A particle in a floor plan of 14 rectangles

· · A B · ·
· C D E · ·
F G H I J K
· L M N · ·

The columns are 3, 3, 2, 1, 2 and 3 wide, and the rows, from the top, 4, 2, 2 and 2 high. Bound the lowest eigenvalue λ of the continuum −∇² in the lettered region, with ψ = 0 on its walls. How is the kinetic energy shared between the directions?

Bounds, including the ranges in percent, are rounded outwards (lower ones down, upper ones up). Gaps and those ranges come from the printed bounds.

Enlarging the region lowers λ, so the enclosing 14×10 box gives λ ≥ π²(1/196 + 1/100) ≥ 0.1490. Rounding it into a disc of the same area 64 also lowers it (Faber–Krahn), so λ ≥ 2.4048²π/64 ≥ 0.2838. Along a wall-to-wall chord of length ℓ, the kinetic energy is at least π²/ℓ² per unit probability. Summed over the axis-parallel chords through a point, 1/ℓ² is 1/196 + 1/100 = 37/2450 in H and I; 1/196 + 1/36 = 29/882 in G; 1/100 + 1/36 = 17/450 in D, E, M and N; 1/36 + 1/36 = 1/18 in C and L; 1/100 + 1/9 = 109/900 in A and B; 1/196 + 1/4 = 25/98 in F, J and K. So λ ≥ 37π²/2450 ≥ 0.1490.

The inscribed 6×6 rectangle CDEGHILMN gives λ ≤ π²/18 ≤ 0.5484. A better trial state mixes the normalized ground states of three rectangles, each extended by zero: u₁ on CDEGHILMN (6×6, level 0.5484), u₂ on ABDEHIMN (3×10, level 1.196) and u₃ on FGHIJK (14×2, level 2.518). Where they overlap, (∫uᵢuⱼ, ∫∇uᵢ·∇uⱼ) is (0.439, 0.164) for u₁u₂; (0.557, 0.181) for u₁u₃; (0.264, 0.0395) for u₂u₃. These are rounded to the safe side, and ψ = 20u₁ + 2u₂ + u₃ has ∫ψ² ≥ 463.456 and ∫|∇ψ|² ≤ 247.18, so λ ≤ 0.5334.

Hersch's method gives each shared edge its own number p, and adds p∫ψ² over that edge to the energy on one side and −p∫ψ² on the other, which changes nothing in total. Each rectangle then separates into intervals with these Robin coefficients at their ends (∞ at walls), and λ is at least the lowest rectangle's level. The table gives each interval's two coefficients and its ground state, with rounded constants and coordinates measured within the rectangle, and adds up the exact levels, each rounded down.

rectangle | x ends: ground state | y ends: ground state | level ≥
A | (∞, 0.8): sin(1.10x) | (−0.86, ∞): sinh(0.858(4−y)) | 1.209 − 0.737 = 0.472
B | (−0.8, ∞): sin(0.759(1−x)) | (−0.38, ∞): sinh(0.329(4−y)) | 0.576 − 0.109 = 0.467
C | (∞, −0.16): sin(0.395x) | (−0.28, ∞): sin(0.550(2−y)) | 0.156 + 0.302 = 0.458
D | (0.16, 0.75): cos(0.587x − 0.27) | (−0.19, 0.86): sin(0.343(2−y) + 0.38) | 0.344 + 0.117 = 0.461
E | (−0.75, ∞): sin(0.845(1−x)) | (−0.48, 0.38): cosh(0.498(2−y) + 1.0) | 0.713 − 0.248 = 0.465
F | (∞, −1.41): sinh(1.41x) | (∞, ∞): sin(πy/2) | −1.987 + 2.467 = 0.480
G | (1.41, −0.03): sin(0.406x + 0.28) | (0.38, 0.28): cos(0.543y − 0.61) | 0.164 + 0.295 = 0.459
H | (0.03, 0.59): cos(0.477x − 0.063) | (0.33, 0.19): cos(0.485y − 0.60) | 0.227 + 0.235 = 0.462
I | (−0.59, 1.41): sinh(0.0967(1−x) + 0.069) | (0.69, 0.48): cos(0.694y − 0.78) | −0.010 + 0.481 = 0.471
J | (−1.41, 1.41): exp(−1.41x) | (∞, ∞): sin(πy/2) | −1.989 + 2.467 = 0.478
K | (−1.41, ∞): sinh(1.41(3−x)) | (∞, ∞): sin(πy/2) | −1.987 + 2.467 = 0.480
L | (∞, 0.02): sin(0.536x) | (∞, −0.38): sin(0.414y) | 0.287 + 0.171 = 0.458
M | (−0.02, 0.73): sin(0.476(2−x) + 0.58) | (∞, −0.33): sin(0.488y) | 0.226 + 0.238 = 0.464
N | (−0.73, ∞): sin(0.876(1−x)) | (∞, −0.69): sinh(0.555y) | 0.767 − 0.308 = 0.459

Hence λ ≥ 0.458, set by C and L. Subdividing tightens this. Each row below uses the optimal p on its grid for the lower bound, and Rayleigh–Ritz with piecewise biquadratic functions for the upper one. Graded parts grow as 1:3:5:… from both ends.

parts per side | numbers p | functions | lower | upper | gap/upper | time
1 | 18 | 37 | 0.461 | 0.493 | 6.5% | 6 ms
2 equal | 92 | 185 | 0.469 | 0.489 | 4.1% | 20 ms
4 equal | 408 | 817 | 0.4773 | 0.4866 | 1.9% | 30 ms
8 equal | 1712 | 3425 | 0.4816 | 0.4858 | 0.86% | 0.1 s
8 graded | 1712 | 3425 | 0.4834 | 0.4855 | 0.43% | 0.1 s
16 graded | 7008 | 14017 | 0.48477 | 0.48533 | 0.12% | 0.6 s

The certificate's 0.458 closes 86% of the gap between Faber–Krahn's 0.2838 and the upper bound 0.48533.

Let T be the ground state's kinetic energy along the x axis. Multiplying that term by t is the same as dividing lengths along the axis by √t, and the new level is at most 0.48533 + (t − 1)T.

t | lower | upper | hence
0.25 | 0.27033 | 0.27083 | T ≤ 0.287
0.64 | 0.39583 | 0.39654 | T ≤ 0.249
0.81 | 0.43904 | 0.43986 | T ≤ 0.244
1.21 | 0.5321 | 0.5333 | T ≥ 0.222
1.44 | 0.5822 | 0.5835 | T ≥ 0.220
4 | 1.0518 | 1.0553 | T ≥ 0.188

With 0.48477 ≤ λ ≤ 0.48533, T is 45% to 51% of λ along x (the best trial state has 48.1%).